A gap from dropping squares of the density: three empty orbitals and one lone pair of BeO at 3.15 Å

BeO, with its nuclei 3.15 Å apart along z. We keep 2 electrons in 4 localized RHF/cc-pVTZ orbitals, and freeze the other 10. Filled in the mean field: 1 = s(Be). Empty: 2 = px(Be), 3 = py(Be), 4 = pz(Be).
H = Σ h_pq E_pq + ½ Σ (pq|rs) (E_pq E_rs − δ_qr E_ps), where E_pq = a†_p↑ a_q↑ + a†_p↓ a_q↓. It is defined by these rounded integrals, in millihartree, with h_pq = h_qp and (pq|rs) = (qp|rs) = (rs|pq). Any others are small, and are set to zero.
h11 = −660, h22 = −517, h33 = −517, h44 = −517, h14 = −5
(11|11) = 340, (11|22) = 338, (11|33) = 338, (11|44) = 341, (22|22) = 364, (22|33) = 325, (22|44) = 327, (33|33) = 364, (33|44) = 327, (44|44) = 367
(12|12) = 71, (13|13) = 71, (14|14) = 74, (23|23) = 19, (24|24) = 20, (34|34) = 20
(11|14) = 5, (22|14) = 1, (33|14) = 1, (44|14) = −2
(12|24) = −1, (13|34) = −1

The aim is a proved window on the lowest singlet level of one symmetry, with a gap that comes from an operator below H whose levels can be written down. The exact low levels and their states were computed first, by diagonalization. No proof relies on them, but they were used to pose the problem, and help to choose the symmetry, where to start, which bounds to try or keep and when to stop. A ket such as |u00d⟩ is the normalized, spin-adapted configuration with those occupations n1, n2, …, where u and d are single electrons that raise and lower the running spin by ½ (Condon–Shortley phases, creators in orbital order). Numbers are shown rounded, so 0.00 need not be exactly zero, and bounds are rounded outwards. Any number whose inputs aren't all shown comes from unrounded values, and a list of the lowest or largest may stop within a tie.

Setting up
Every term of H conserves the parity of n2 and of n3. E₁ ≤ E₂ ≤ … are the levels of H on the 5 singlet configurations of 2 electrons with n2 even and n3 even.
Measure energies from ⟨2000|H|2000⟩ = 2h11 + (11|11) = −2·660 + 340 = −980. The mean field of |2000⟩, F_pq = h_pq + Σ_r n_r [(pq|rr) − ½(pr|rq)], has F11 = −320, F22 = 88, F33 = 88 and F44 = 91.
The diagonal energies:
  |2000⟩ at 0
  ⟨u00d|H|u00d⟩ = F44 − F11 − (11|44) + 2(14|14) = 91 + 320 − 341 + 2·74 = 218 (s(Be) → pz(Be))
  ⟨0200|H|0200⟩ = 2F22 − 2F11 + (11|11) + (22|22) − 4(11|22) + 2(12|12) = 2·88 + 2·320 + 340 + 364 − 4·338 + 2·71 = 310 (s(Be)² → px(Be)²)
  |0020⟩ at 310, |0002⟩ at 313

A trial state for E₁
Let ψ be the normalized lowest state in a trial space of selected configurations, with the mean μ (an upper bound), the residual r = (H − μ)ψ and the variance σ² = |r|². Select |2000⟩. Then μ = 0.0 and σ² = 15600. Adding a configuration f, with residual r and Δ = H_ff − μ, should lower μ by the second-order gain √(Δ²/4 + r²) − Δ/2 ≈ r²/Δ. Each addition cancels its share of σ², but brings new residuals.
Candidates to add:
  |0200⟩: r = 71, Δ = 310, gain 15, share 32%
  |0020⟩ (s(Be)² → py(Be)²): r = 71, Δ = 310, gain 15, share 32%
  |0002⟩ (s(Be)² → pz(Be)²): r = 74, Δ = 313, gain 17, share 35%
Add |0002⟩, the best one of these for μ. Then μ = −16.6 and σ² = 8430. Instead, |0200⟩ gives μ = −15.5, σ² = 8900; |0020⟩ gives μ = −15.5, σ² = 8900. If the first level is E and the second is at least β > μ, then ⟨(H − E)(H − β)⟩ ≥ 0 gives Temple's bound E ≥ μ − σ²/(β − μ), whose last term is the loss.

Dropping every square
For any occupations ν, put ρ_pp = n_p − ν_p and, for p < q, ρ_pq = E_pq + E_qp. With a and b running over these pairs, H = c + Σ u_a ρ_a + W, where W = ½ Σ (a|b) ρ_a ρ_b and u_pq = h_pq + Σ_r [ν_r (pq|rr) − ½(pr|rq)]. Any part of W with a positive definite matrix is a sum of squares and can be dropped, as in Onsager's argument.
Take ν from |2000⟩, so that u_pq = F_pq + ½ Σ_r (ν_r − 1)(pr|rq):
  u11 = −320 + ½(340 − 71 − 71 − 74) = −258
  u22 = 88 + ½(71 − 364 − 19 − 20) = −78
  u33 = 88 + ½(71 − 19 − 364 − 20) = −78
  u44 = 91 + ½(74 − 20 − 20 − 367) = −75.5
  u14 = 4.5
There W has the mean ½ Σ (pq|pq)⟨ρ_pq²⟩ = 71 + 71 + 74 = 216, so c = −216. The matrix (a|b) is positive definite, by an exact check, so W ≥ 0. That leaves the one-electron operator 300 + Σ u_pq E_pq. Rotating the orbitals within each symmetry to diagonalize u turns its diagonal into −258.1, −78.0, −78.0 and −75.4. The lowest fillings in this sector:
  2000, one singlet: 300 − 2·258.1 = −216.2
  1001, one singlet: −216.2 + 258.1 − 75.4 = −33.5
  0200, one singlet: −216.2 + 2·258.1 − 2·78.0 = 144.0
So E₁ ≥ −217 and E₂ ≥ −34. With β = −34, which isn't above μ, there's no bound yet.

Keeping squares within bonds
To keep more, split the orbitals into pieces, and keep back from W some squares within single pieces. Borrow ½ε ρ_pq² for each pair across pieces, with ε the least whole number that makes the rest positive definite given Σ ρ_pp = 0. For such a pair u ρ_pq − ½ε ρ_pq² ≥ −(|u| + ε) m, where m can be n_p + n_q, 2 or 4 − n_p − n_q, and we take these for ν_p + ν_q below, at and above 2. What remains is a sum of independent pieces, whose levels add.
The pieces are (1,4), orbital 2 and orbital 3. With nothing kept, ε = 0 and level 2 is β = −36, with one electron in (1,4) and one electron in orbital 3. Each round scans a grid of multiples for each square, and a grid of changes to all of them at once. Each row is the best of one scan.
Changing these multiples of squares, with any others as they were (a negative one is borrowed):
  25ρ14²: ε = 0, β = −11
  −10(ρ11 + ρ44)²: ε = 0, β = −46
  −10ρ22²: ε = 0, β = −46
  −10ρ33²: ε = 0, β = −46
Keep 25ρ14². Level 2 then has one electron in (1,4) and one electron in orbital 3. Another round finds nothing worth keeping.
Keeping 25ρ14², an exact check allows ε = 0. The pairs across pieces take c to −216 and the u_pp to −258, −78, −78 and −75.5. Each piece's levels, for 0, 1, 2, … electrons:
  (1,4): 516; 283, 466; singlets 43, 282, 422 and triplet 182.5; −51, 132; −151
  orbital 2: 0; −78; −156
  orbital 3: 0; −78; −156
The lowest sums that can be a singlet:
  nothing excited: −216 + 43.15 + 0 + 0 = −172.85
  one electron in (1,4) and one electron in orbital 3: −216 + 282.9 + 0 − 78 = −11.1
  one electron in (1,4) and one electron in orbital 2: −216 + 282.9 − 78 + 0 = −11.1
So E₁ ≥ −173 and E₂ ≥ −12. With β = −12, E₁ ≥ −16.61 − 8430/4.61 = −1850.

Keeping the Coulomb terms
For a diagonal bound, keep back C = ½κ Σ (pp|qq) ρ_pp ρ_qq − ½η Σ ρ_pp² from W, and borrow ½ε ρ_pq² for each p < q, with ε large enough that the rest is positive definite given Σ ρ_pp = 0. Since ρ_pq is at most m = 2 − |n_p + n_q − 2| in size, H is at least the diagonal B = c + Σ u_pp ρ_pp + C − Σ |u_pq| m − ½ε Σ m². Scan 21 pairs of κ and η. With β for level 2 of B, these rows have the best pair and some others:
  κ = 0 and η = 0: ε = 0, β = −42.5
  κ = 0.5 and η = 5: ε = 0, β = −41
  κ = 0.8 and η = 5: ε = 0, β = −37.5
  κ = 1 and η = 5: ε = 0, β = −35
  κ = 1 and η = 10: ε = 0, β = −40
  κ = 1 and η = 20: ε = 0, β = −50
  κ = 1 and η = 40: ε = 0, β = −70
With κ = 1 and η = 5, an exact check allows ε = 0, and B is lowest in this sector for these occupations:
  2000, one singlet: −216 + 0 + 0 − 9 + 0 = −225
  1001, one singlet: −216 + 182.5 + 7.5 − 9 + 0 = −35
  0002, one singlet: −216 + 365 + 30 − 9 + 0 = 170
So E₁ ≥ −225 and E₂ ≥ −35. With β = −35, which isn't above μ, there's no bound yet.

Giving the squares back to the lowest configurations
On |2000⟩ and |u00d⟩, B is −225 and −35, whereas H_ff is 0 and 218. On the rest, B ≥ 169. Of two such sets of lowest configurations that were tried, this one best combines a wide gap with a small matrix.
Let i and j run over a model space, and on the span of the other configurations let H be at least a diagonal matrix with entries b_f > e. Completing the square in their amplitudes folds them into the effective Hamiltonian M_ij = H_ij − Σ_f H_if H_fj/(b_f − e) (Löwdin's partitioning). As H − e has no more negative eigenvalues than M − e, and M falls as e rises, level k is at least the lesser of e and M's k-th eigenvalue.
Fold into |2000⟩ and |u00d⟩, with b_f = B_f and e = 165. This e is a round value near the best one, which was found numerically. The largest terms:
  |0200⟩: couplings 71, −1.4; H_ff = 310, b_f − e = 15
  |0020⟩: couplings 71, −1.4; H_ff = 310, b_f − e = 15
  |0002⟩: couplings 74, −9.9; H_ff = 313, b_f − e = 5
Then:
  M11 = 0 − 74²/5 − 71²/15 − 71²/15 = −1767
  M22 = 218 − 9.9²/5 − 1.4²/15 − 1.4²/15 = 198
  M12 = 0 + 74·9.9/5 + 71·1.4/15 + 71·1.4/15 = 160
M's lower triangle:
  |2000⟩: −1767
  |u00d⟩: 160, 198
Its eigenvalues are −1780 and 211. So E₂ ≥ 165. With β = 165, E₁ ≥ −16.6 − 8430/181.6 = −64.

Improving the trial state for E₁
Candidates to add:
  |0200⟩: r = 0.976·71 − 0.22·20 = 65, Δ = 327, gain 12, share 50%
  |0020⟩: r = 0.976·71 − 0.22·20 = 65, Δ = 327, gain 12, share 50%
Add both. Then μ = −39.8668 and σ² = 5.17. So E₁ ≥ −39.86676 − 5.17/205 = −39.8920.

Result
So E₁ lies in [−39.892, −39.8667], a window of 0.0253. Diagonalization gives E₁ = −39.88683 and E₂ = 217 (computed).
Temple's loss with each β, for the states with σ² = 8430 and 5.17:
  no squares kept, β = −34: no bound and 0.88
  squares within bonds, β = −12: 1800 and 0.19
  Coulomb terms, β = −35: no bound and 1.1
  folding, β = 165: 46 and 0.025
  the exact E₂, β = 217: 36 and 0.020

A second case: 2 electrons in 4 orbitals of BeO at 1.80 Å

BeO, with its nuclei 1.80 Å apart along z. We keep 2 electrons in 4 localized RHF/cc-pVTZ orbitals, and freeze the other 10. Filled in the mean field: 1 = σ(Be–O). Empty: 2 = px(Be), 3 = py(Be), 4 = pz(Be).
Now H has these integrals:
h11 = −918, h22 = −534, h33 = −534, h44 = −493, h14 = −50
(11|11) = 460, (11|22) = 336, (11|33) = 336, (11|44) = 333, (22|22) = 358, (22|33) = 322, (22|44) = 328, (33|33) = 358, (33|44) = 328, (44|44) = 379
(12|12) = 39, (13|13) = 39, (14|14) = 45, (23|23) = 18, (24|24) = 20, (34|34) = 20
(11|14) = 50, (22|14) = 9, (33|14) = 9, (44|14) = −12
(12|24) = −6, (13|34) = −6

The aim is a proved window on the lowest singlet level of one symmetry, with a gap that comes from an operator below H whose levels can be written down. Again the exact levels and states were used to pose the problem, and help to choose the symmetry, where to start, which bounds to try or keep and when to stop.

Setting up
Every term of H conserves the parity of n2 and of n3. E₁ ≤ E₂ ≤ … are the levels of H on the 5 singlet configurations of 2 electrons with n2 even and n3 even.
Measure energies from ⟨2000|H|2000⟩ = 2h11 + (11|11) = −2·918 + 460 = −1376. The mean field of |2000⟩ has F11 = −458, F22 = 99, F33 = 99 and F44 = 128.
The lowest diagonal energies:
  |2000⟩ at 0
  ⟨u00d|H|u00d⟩ = F44 − F11 − (11|44) + 2(14|14) = 128 + 458 − 333 + 2·45 = 343 (σ → pz(Be))
  ⟨0200|H|0200⟩ = 2F22 − 2F11 + (11|11) + (22|22) − 4(11|22) + 2(12|12) = 2·99 + 2·458 + 460 + 358 − 4·336 + 2·39 = 666 (σ² → px(Be)²)
  ⟨0020|H|0020⟩ = 2F33 − 2F11 + (11|11) + (33|33) − 4(11|33) + 2(13|13) = 2·99 + 2·458 + 460 + 358 − 4·336 + 2·39 = 666 (σ² → py(Be)²)

A trial state for E₁
Select |2000⟩. Then μ = 0.0 and σ² = 5070.
Candidates to add:
  |0200⟩: r = 39, Δ = 666, gain 2.3, share 30%
  |0020⟩: r = 39, Δ = 666, gain 2.3, share 30%
  |0002⟩ (σ² → pz(Be)²): r = 45, Δ = 769, gain 2.6, share 40%
Add |0002⟩, the best one of these for μ. Then μ = −2.6 and σ² = 2880. Instead, |0200⟩ gives μ = −2.3, σ² = 3350; |0020⟩ gives μ = −2.3, σ² = 3350.

Dropping every square
Take ν from |2000⟩, so that u_pq = F_pq + ½ Σ_r (ν_r − 1)(pr|rq):
  u11 = −458 + ½(460 − 39 − 39 − 45) = −289.5
  u22 = 99 + ½(39 − 358 − 18 − 20) = −79.5
  u33 = 99 + ½(39 − 18 − 358 − 20) = −79.5
  u44 = 128 + ½(45 − 20 − 20 − 379) = −59
  u14 = 0 + ½(50 + 6 + 6 + 12) = 37
There W has the mean ½ Σ (pq|pq)⟨ρ_pq²⟩ = 39 + 39 + 45 = 123, so c = −123. The matrix (a|b) is positive definite, by an exact check, so W ≥ 0. That leaves the one-electron operator 456 + Σ u_pq E_pq. Rotating the orbitals within each symmetry to diagonalize u turns its diagonal into −295.3, −79.5, −79.5 and −53.2. The lowest fillings in this sector:
  2000, one singlet: 456 − 2·295.3 = −134.6
  1001, one singlet: −134.6 + 295.3 − 53.2 = 107.5
  0200, one singlet: −134.6 + 2·295.3 − 2·79.5 = 297.0
So E₁ ≥ −135 and E₂ ≥ 107. With β = 107, E₁ ≥ −2.6 − 2880/109.6 = −28.9.

Keeping squares within bonds
The pieces are (1,4), orbital 2 and orbital 3. With nothing kept, ε = 0 and level 2 is β = 81, with one electron in (1,4) and one electron in orbital 3.
Changing these multiples of squares:
  20(ρ14 − 0.7(ρ44 − ρ11))²: ε = 0, β = 116
  10(ρ11 + ρ44)²: ε = 0, β = 91
  10ρ22²: ε = 0, β = 81
  10ρ33²: ε = 0, β = 81
  15(ρ14 − 0.7(ρ44 − ρ11))², 10(ρ11 + ρ44)², 10ρ22² and 10ρ33²: ε = 0, β = 129
Keep 15(ρ14 − 0.7(ρ44 − ρ11))², 10(ρ11 + ρ44)², 10ρ22² and 10ρ33². Level 2 then has one electron in (1,4) and one electron in orbital 3. Another round finds nothing worth keeping.
Keeping 15(ρ14 − 0.7(ρ44 − ρ11))² + 10(ρ11 + ρ44)² + 10ρ22² + 10ρ33², an exact check allows ε = 0. The pairs across pieces take c to −123 and the u_pp to −289.5, −79.5, −79.5 and −59. Each piece's levels, for 0, 1, 2, … electrons:
  (1,4): 648; 322, 611; singlets 26, 318, 614 and triplet 260; −27, 263; −49
  orbital 2: 0; −69.5; −119
  orbital 3: 0; −69.5; −119
The lowest sums that can be a singlet:
  nothing excited: −123 + 26.4 + 0 + 0 = −96.6
  one electron in (1,4) and one electron in orbital 3: −123 + 321.8 + 0 − 69.5 = 129.3
  one electron in (1,4) and one electron in orbital 2: −123 + 321.8 − 69.5 + 0 = 129.3
So E₁ ≥ −97 and E₂ ≥ 129. With β = 129, E₁ ≥ −2.6 − 2880/132 = −24.5.

Keeping the Coulomb terms
Scan 21 pairs of κ and η. With β for level 2 of B, these rows have the best pair and some others:
  κ = 0 and η = 0: ε = 0, β = 33.5
  κ = 0.5 and η = 0: ε = 0, β = 77
  κ = 0.5 and η = 5: ε = 0, β = 72
  κ = 0.5 and η = 10: ε = 0, β = 67
  κ = 0.5 and η = 20: ε = 0, β = 57
  κ = 0.5 and η = 40: ε = 0, β = 37
  κ = 0.8 and η = 0: ε = 66.5, β = −163
With κ = 0.5 and η = 0, an exact check allows ε = 0, and B is lowest in this sector for these occupations:
  2000, one singlet: −123 + 0 + 0 − 74 + 0 = −197
  1001, one singlet: −123 + 230.5 + 43.25 − 74 + 0 = 76.75
  0002, one singlet: −123 + 461 + 173 − 74 + 0 = 437
So E₁ ≥ −197 and E₂ ≥ 76. With β = 76, E₁ ≥ −2.6 − 2880/78.6 = −39.3.

Giving the squares back to the lowest configurations
On |2000⟩ and |u00d⟩, B is −197 and 77, whereas H_ff is 0 and 343. On the rest, B ≥ 436. Of two such sets of lowest configurations that were tried, this one best combines a wide gap with a small matrix.
Fold into |2000⟩ and |u00d⟩, with b_f = B_f and e = 290. This e is a round value near the best one, which was found numerically. The largest terms:
  |0200⟩: couplings 39, −8.5; H_ff = 666, b_f − e = 153
  |0020⟩: couplings 39, −8.5; H_ff = 666, b_f − e = 153
  |0002⟩: couplings 45, −88; H_ff = 769, b_f − e = 147
Then:
  M11 = 0 − 45²/147 − 39²/153 − 39²/153 = −34
  M22 = 343 − 87.7²/147 − 8.5²/153 − 8.5²/153 = 290
  M12 = 0 + 45·88/147 + 39·8.5/153 + 39·8.5/153 = 31
M's lower triangle:
  |2000⟩: −34
  |u00d⟩: 31, 290
Its eigenvalues are −37 and 293. So E₂ ≥ 290. With β = 290, E₁ ≥ −2.6 − 2880/293 = −12.5.

Improving the trial state for E₁
Candidates to add:
  |0200⟩: r = 0.998·39 − 0.058·20 = 37.8, Δ = 669, gain 2.1, share 50%
  |0020⟩: r = 0.998·39 − 0.058·20 = 37.8, Δ = 669, gain 2.1, share 50%
Add both. Then μ = −6.762 and σ² = 33.0. So E₁ ≥ −6.762 − 33.0/297 = −6.874.

Result
So E₁ lies in [−6.874, −6.762], a window of 0.112. Diagonalization gives E₁ = −6.8593 and E₂ = 326 (computed).
Temple's loss with each β, for the states with σ² = 2880 and 33.0:
  no squares kept, β = 107: 26 and 0.29
  squares within bonds, β = 129: 22 and 0.24
  Coulomb terms, β = 76: 37 and 0.40
  folding, β = 290: 9.8 and 0.11
  the exact E₂, β = 326: 8.8 and 0.099